Hydrogen in a lens-shaped cavity and an electric field

Hard paraboloids keep an electron to r + z < 2 and r − z < 3, with H = −½∇² − 1/r − 0.2z, in atomic units. Enclose E, the lowest level with L_z = 0, in the 3D continuum.

Bounds are rounded outwards (lower ones down, upper ones up), as are the least and greatest ratios before they are added. Gaps come from the printed numbers.

The cavity runs from z = −1.5 to 1, so the free atom gives E ≥ −0.5 − 0.2.

With ξ = r + z, η = r − z and ψ = f(ξ)g(η), r(H − ε)ψ/ψ = α(ξ) + β(η) − 1, where
  αf = −ξf″ − f′ + (−0.05ξ² − ½εξ)f,
  βg = −ηg″ − g′ + (0.05η² − ½εη)g.
For positive f and g that vanish at the wall, min α + min β ≥ 1 proves E ≥ ε, and max α + max β ≤ 1 proves E ≤ ε, since (H − ε)ψ/ψ then has one sign (Barta). Put ξ = 2t in f and η = 3t in g, with derivatives in t from now on. When a quotient's numerator and denominator are expanded in t^j(1 − t)^(n − j), it is a weighted mean of the ratios of their coefficients.

At ε = 0.39:
  αf = −½t f″ − 0.5f′ − (0.39t + 0.2t²)f, and a finite α needs f″(1) = −f′(1),
  f = (1 − t)(17 − 4t − t²) = 17 − 21t + 3t² + t³,
  α = (10.5 − 2.13t − 1.84t² + 1.19t³ + 0.2t⁴)/(17 − 4t − t²),
  with ratios 10.5/17 ≈ 0.61765, 39.87/64 ≈ 0.62297, 54.77/89 ≈ 0.61539, 33.12/54 ≈ 0.61333, 7.92/12 ≈ 0.66000.
  6βg = −2t g″ − 2g′ − (3.51t − 2.7t²)g, and a finite β needs g″(1) = −g′(1),
  g = (1 − t)(162 − 27t − 42t² + 20t³ − t⁵) = 162 − 189t − 15t² + 62t³ − 20t⁴ − t⁵ + t⁶,
  β = (378 − 70.62t − 85.83t² + 96.52t³ − 111.6t⁴ + 54t⁵ + 3.51t⁶ − 2.7t⁷)/[6(162 − 27t − 42t² + 20t³ − t⁵)],
  with ratios 378/972 ≈ 0.38889, 2575.38/6642 ≈ 0.38774, 7428.45/19188 ≈ 0.38714, 11838.07/30450 ≈ 0.38877, 11233.78/28740 ≈ 0.39088, 6318.72/16176 ≈ 0.39062, 1955.92/5040 ≈ 0.38808, 261.28/672 ≈ 0.38881.
Since 0.6133 + 0.3871 > 1, E ≥ 0.39.

At ε = 0.42:
  αf = −½t f″ − 0.5f′ − (0.42t + 0.2t²)f,
  f = (1 − t)(110 − 25t − 6t² − 2t³ + t⁴) = 110 − 135t + 19t² + 4t³ + 3t⁴ − t⁵,
  α = (67.5 − 16.7t − 4.98t³ + 2.04t⁴ − 0.02t⁵ − 0.2t⁶)/(110 − 25t − 6t² − 2t³ + t⁴),
  with ratios 67.5/110 ≈ 0.61364, 388.3/635 ≈ 0.61150, 929/1519 ≈ 0.61159, 1178.02/1924 ≈ 0.61228, 832.6/1359 ≈ 0.61266, 310.62/507 ≈ 0.61266, 47.64/78 ≈ 0.61077.
  3βg = −t g″ − g′ − (1.89t − 1.35t²)g,
  g = (1 − t)(54 − 7t − 16t² + 8t³ − t⁴) = 54 − 61t − 9t² + 24t³ − 9t⁴ + t⁵,
  β = (61 − 5.06t − 32.87t² + 45.79t³ − 36.72t⁴ + 12.69t⁵ − 1.35t⁶)/[3(54 − 7t − 16t² + 8t³ − t⁴)],
  with ratios 61/162 ≈ 0.37654, 360.94/951 ≈ 0.37954, 856.83/2277 ≈ 0.37630, 1083.71/2862 ≈ 0.37865, 767.83/2001 ≈ 0.38372, 285.84/741 ≈ 0.38575, 43.48/114 ≈ 0.38140.
Since 0.6137 + 0.3858 < 1, E ≤ 0.42.

Polynomials fitted to flatten α and β do better, and are checked exactly. Numerical solutions guide the fits and each ε. The ranges are taken at ε ≈ E, and gaps are relative to the rise 0.904 above the free level. Degree 2 gave no enclosure.
degree | range of α | range of β | lower | upper | relative gap | seconds
3 | 0.023 | 0.13 | 0.27 | 0.65 | 0.42 | 0.1
4 | 0.0080 | 0.015 | 0.383 | 0.425 | 0.046 | 0.07
6 | 2.4e-5 | 2.6e-4 | 0.40343 | 0.40394 | 5.6e-4 | 0.09
8 | 2.1e-8 | 1.1e-6 | 0.4037007 | 0.4037028 | 2.3e-6 | 0.1
11 | 4.6e-12 | 3.9e-10 | 0.40370170830 | 0.40370170901 | 7.9e-10 | 0.1
α and β approach the separation constants 0.6162 and 0.3838 (uncertified).

Varying the limit on r + z:
limit on r + z | lower | upper
1.4 | 1.06282 | 1.06283
1.8 | 0.57162 | 0.57163
2 | 0.40370 | 0.40371
2.8 | 0.00162 | 0.00163